Ground-state bootstrap of coupled anharmonic modes

On the whole of ℝ², with ħ = 1, H = ½(p_x² + p_y²) + V and
  V = −0.5x² + x⁴ + 0.5y² + 0.1y⁴ − 0.5x²y − 0.25xy².
Bound the ground energy E₀ on both sides.

Bounds, including derived ones, are rounded outwards (lower ones down, upper ones up). Widths, growth factors and percentages come from the printed numbers, and keep two significant digits.

The partial derivatives of V are
  V_x = 4x³ − xy − 0.25y² − x
  V_y = 0.4y³ − 0.5x² − 0.5xy + y
Stationarity, ⟨[H, O]⟩ = 0, gives
  O = xp_x: ⟨p_x²⟩ = 4⟨x⁴⟩ − ⟨x²y⟩ − 0.25⟨xy²⟩ − ⟨x²⟩
  O = yp_y: ⟨p_y²⟩ = 0.4⟨y⁴⟩ − 0.5⟨x²y⟩ − 0.5⟨xy²⟩ + ⟨y²⟩
  O = p_x: 4⟨x³⟩ − ⟨xy⟩ − 0.25⟨y²⟩ − ⟨x⟩ = 0
  O = p_y: 0.4⟨y³⟩ − 0.5⟨x²⟩ − 0.5⟨xy⟩ + ⟨y⟩ = 0
So E₀ = ⟨ε⟩, with ε = 3x⁴ + 0.3y⁴ − 1.25x²y − 0.625xy² − x² + y².

Every state has ⟨O†O⟩ ≥ 0, and the ground state also has ⟨O†[H, O]⟩ ≥ 0, as O cannot lower its energy. For O = ∂_x + W, with a polynomial W, these are ⟨P⟩ ≥ 0 and ⟨N⟩ ≥ 0, where
  P = xV_x + W² − W_x, N = ½V_xx − 2WV_x + 0.5|∇W|², and likewise in the other variables.

From below:
  O = ∂_x + x + 0.1x² − 0.2y²: P₁ = 4.01x⁴ − 0.04x²y² + 0.04y⁴ + 0.2x³ − x²y − 0.65xy² − 0.2x − 1
  O = ∂_y + 1.1y − 0.5x² + 0.1y²: P₂ = 0.25x⁴ − 0.1x²y² + 0.41y⁴ − 1.6x²y − 0.5xy² + 0.22y³ + 2.21y² − 0.2y − 1.1
  ε − 0.5P₁ − 0.5P₂ = 0.87x⁴ + 0.07x²y² + 0.075y⁴ − 0.1x³ + 0.05x²y − 0.05xy² − 0.11y³ − x² − 0.105y² + 0.1x + 0.1y + 1.05
This equals 0.66 + vᵀGv, where the positive pivots of G's Gaussian elimination show that it is a sum of squares:
  v = (y², x², y, x, 1), G = [0.075, 0.035, −0.055, −0.025, −0.092; 0.035, 0.87, 0.025, −0.05, −0.51; −0.055, 0.025, 0.079, 0, 0.05; −0.025, −0.05, 0, 0.02, 0.05; −0.092, −0.51, 0.05, 0.05, 0.39], pivots ≈ 0.075, 0.85, 0.036, 0.0027, 0.015
Hence E₀ ≥ 0.66.

From above:
  O = ∂_x + 2.9x: N₃ = −23.2x⁴ + 5.8x²y + 1.45xy² + 11.8x² − 0.5y + 3.705
  O = ∂_y + 1.4y: N₄ = −1.12y⁴ + 1.4x²y + 1.4xy² − 2.2y² − 0.25x + 1.48
  −ε − 0.15N₃ − 0.38N₄ + 0.04V_y = 0.48x⁴ + 0.1256y⁴ − 0.152x²y − 0.1245xy² + 0.016y³ − 0.79x² − 0.02xy − 0.164y² + 0.095x + 0.115y − 1.11815
This equals −1.56 + vᵀGv:
  v = (y², x², y, x, 1), G = [0.1256, 0, 0.008, −0.06225, −0.0925; 0, 0.48, −0.076, 0, −0.414; 0.008, −0.076, 0.021, −0.01, 0.0575; −0.06225, 0, −0.01, 0.038, 0.0475; −0.0925, −0.414, 0.0575, 0.0475, 0.44185], pivots ≈ 0.13, 0.48, 0.0085, 0.0028, 0.016
Hence E₀ ≤ 1.56.

Give weight 1 to x and y and weight 2 to each momentum. Both conditions, for all O up to a total weight, and stationarity, for products of two such O, form a semidefinite program in the moments. Its least and greatest ⟨H⟩ bound E₀, and its duals are checked exactly. The width between the bounds is relative to the zero-point energy, E₀ − min V ≈ 1.13.

constraints | free moments | lower | upper | width | seconds
⟨V⟩ with position moments only | 14 | −0.0754 | none | — | 0.01
weight 2, without ⟨O†[H, O]⟩ ≥ 0 | 11 | 0.749 | none | — | 0.02
weight 2 (8 operators) | 17 | 0.749 | 1.500 | 0.66 | 0.03
weight 3 (16 operators) | 35 | 1.0513 | 1.103 | 0.046 | 0.1
weight 4 (30 operators) | 52 | 1.055926 | 1.05679 | 7.6×10⁻⁴ | 0.5
weight 5 (50 operators) | 85 | 1.05595180 | 1.0559545 | 2.4×10⁻⁶ | 3
weight 6 (80 operators) | 115 | 1.05595187 | 1.05595190 | 2.7×10⁻⁸ | 14

Trial states give E₀ ≤ 1.0622 (Hartree product) and E₀ ≤ 1.05595189 (44 oscillator states a variable). The bootstrap's upper bound passes the first at weight 4.

With constraints left out at weight 4, each bound's distance from the opposite end of the best interval, [1.05595187, 1.05595189], grows by the factor in brackets:

restriction | lower | upper
no product of two momenta | 1.05569 (×10) | 1.0572 (×1.5)
⟨O†O⟩ only without momenta | 0.907 (×5800) | 1.147 (×110)
⟨O†[H, O]⟩ ≥ 0 only to weight 3, stationarity kept | 1.0515 (×170) | 1.103 (×56)
⟨O†O⟩ only to weight 3 | 1.0530 (×110) | 1.076 (×24)
no O of weight 4 acts on y | 1.05571 (×9.3) | 1.0594 (×4.1)

The same constraints bound other means. The further columns are uncertified.

mean of | certified at weight 4 | a loose optimum at weight 2, without ⟨O†[H, O]⟩ ≥ 0 | Hartree product state
x | [0.0511, 0.0527] | 0.029 | 0.048
y | [0.11961, 0.12003] | 0.18 | 0.12
x² | [0.3374, 0.3386] | 0.52 | 0.33
y² | [0.43434, 0.43458] | 0.49 | 0.43
xy | [0.01848, 0.01865] | 0.033 | 0.0055
x⁴ | [0.29800, 0.29844] | 0.28 | 0.29
p_x² | [0.7867, 0.7878] | 0.48 | 0.79

The variance of y is at least 0.419, so the dipole sum rule makes its polarizability at least 4 × 0.419² ≥ 0.702. A Gaussian with variances 0.31 and 0.41, centred at (0.04, 0.11), gives E₀ ≤ 1.0867, above the best upper bound by 2.7% of the zero-point energy. The harmonic approximation min V + ½Σω, with min V ≈ −0.0754 and ω ≈ 0.742, 1.642, gives 1.1166, which is provably too high.